A conformal image of the disc, of degree 7

The region is the image of |z| < 1 under f = z + z²/4 + z⁴/24 + z⁶/36 + z⁷/42. Bound the lowest eigenvalue λ of the continuum −∇² with a hard wall.

Bounds are rounded outwards (lower ones down, upper ones up). Gaps and percentages come from the printed bounds.

Here f′ = 1 + z/2 + z³/6 + z⁵/6 + z⁶/6, and 1/2 + 1/6 + 1/6 + 1/6 ≤ 1, so Re f′ > 0 and f is one-to-one. Pulled back to the disc, with z = r exp(iθ), the problem is −∇²ψ = λ|f′|²ψ. The area is π(1 + 1/8 + 1/144 + 1/216 + 1/252) ≤ 1.14055π, so with j = 2.4048255…, Faber–Krahn gives λ ≥ j²/1.14055 ≥ 5.070. The trial state 1 − r² gives λ ≤ 1/(1/6 + 1/96 + 1/4320 + 1/12096 + 1/18144) ≤ 5.636. The torsion function solves −∇²w₁ = |f′|² term by term:

source | term of w₁ | ∫source×w₁/π
1 | (1 − r²)/4 | 0.13605
r²/4 | (1 − r⁴)/64 | 0.01146
r⁶/36 | (1 − r⁸)/2304 | 0.00039
r¹⁰/36 | (1 − r¹²)/5184 | 0.00019
r¹²/36 | (1 − r¹⁴)/7056 | 0.00014
r × cos θ | (r − r³)/8 × cos θ | 0.01048
r¹¹/18 × cos θ | (r − r¹³)/3024 × cos θ | 0.00006
r⁴/6 × cos 2θ | (r² − r⁶)/192 × cos 2θ | 0.00004
r⁸/18 × cos 2θ | (r² − r¹⁰)/1728 × cos 2θ | 0.00001
r³/3 × cos 3θ | (r³ − r⁵)/48 × cos 3θ | 0.00018
r⁹/18 × cos 3θ | (r³ − r¹¹)/2016 × cos 3θ | 0.00001
r⁶/6 × cos 4θ | (r⁴ − r⁸)/288 × cos 4θ | 0.00001
r⁵/3 × cos 5θ | (r⁵ − r⁷)/72 × cos 5θ | 0.00008
r⁷/6 × cos 5θ | (r⁵ − r⁹)/336 × cos 5θ | 0.00003
r⁶/3 × cos 6θ | (r⁶ − r⁸)/84 × cos 6θ | 0.00004

The last column adds up to m₁ ≤ 0.15917. The disc with the same torsional rigidity πm₁ has a lower level (Kohler-Jobin), so λ ≥ j²/√(8m₁) ≥ 5.1249. Iterate −∇²wₙ₊₁ = |f′|²wₙ exactly, with mₙ = ∫|f′|²wₙ/π and m₀ = area/π. Then wₙ has the energy m₂ₙ₋₁/m₂ₙ, an upper bound, and the variance m₂ₙ₋₂/m₂ₙ − (m₂ₙ₋₁/m₂ₙ)². From below, Payne–Rayner's (∫ψ)² ≥ (4π/λ)∫ψ² gives λ²ⁿ⁺¹ ≥ 4/m₂ₙ, and Temple can use λ₂ ≥ 10.1, twice Faber–Krahn's bound (Krahn–Szegő).

n | m₂ₙ₋₁ | m₂ₙ | variance | Payne–Rayner | Temple | upper | Temple's gap/upper | time so far
1 | 0.159162293 | 0.0297430368 | 9.71 | 5.1233 | 3.306 | 5.352 | 38% | 4 ms
2 | 0.00573757074 | 0.00111256202 | 0.14 | 5.1421 | 5.129 | 5.158 | 0.56% | 30 ms
3 | 0.000215938632 | 4.19192929×10⁻⁵ | 0.00473 | 5.1449 | 5.15033 | 5.151295 | 0.019% | 0.1 s

The best mixtures of the first two, three and four iterates put λ in [5.138, 5.152], [5.151043, 5.151078] and [5.151075, 5.151077]. Against the last upper bound, Faber–Krahn is 1.6% too low, and Kohler-Jobin 0.51%.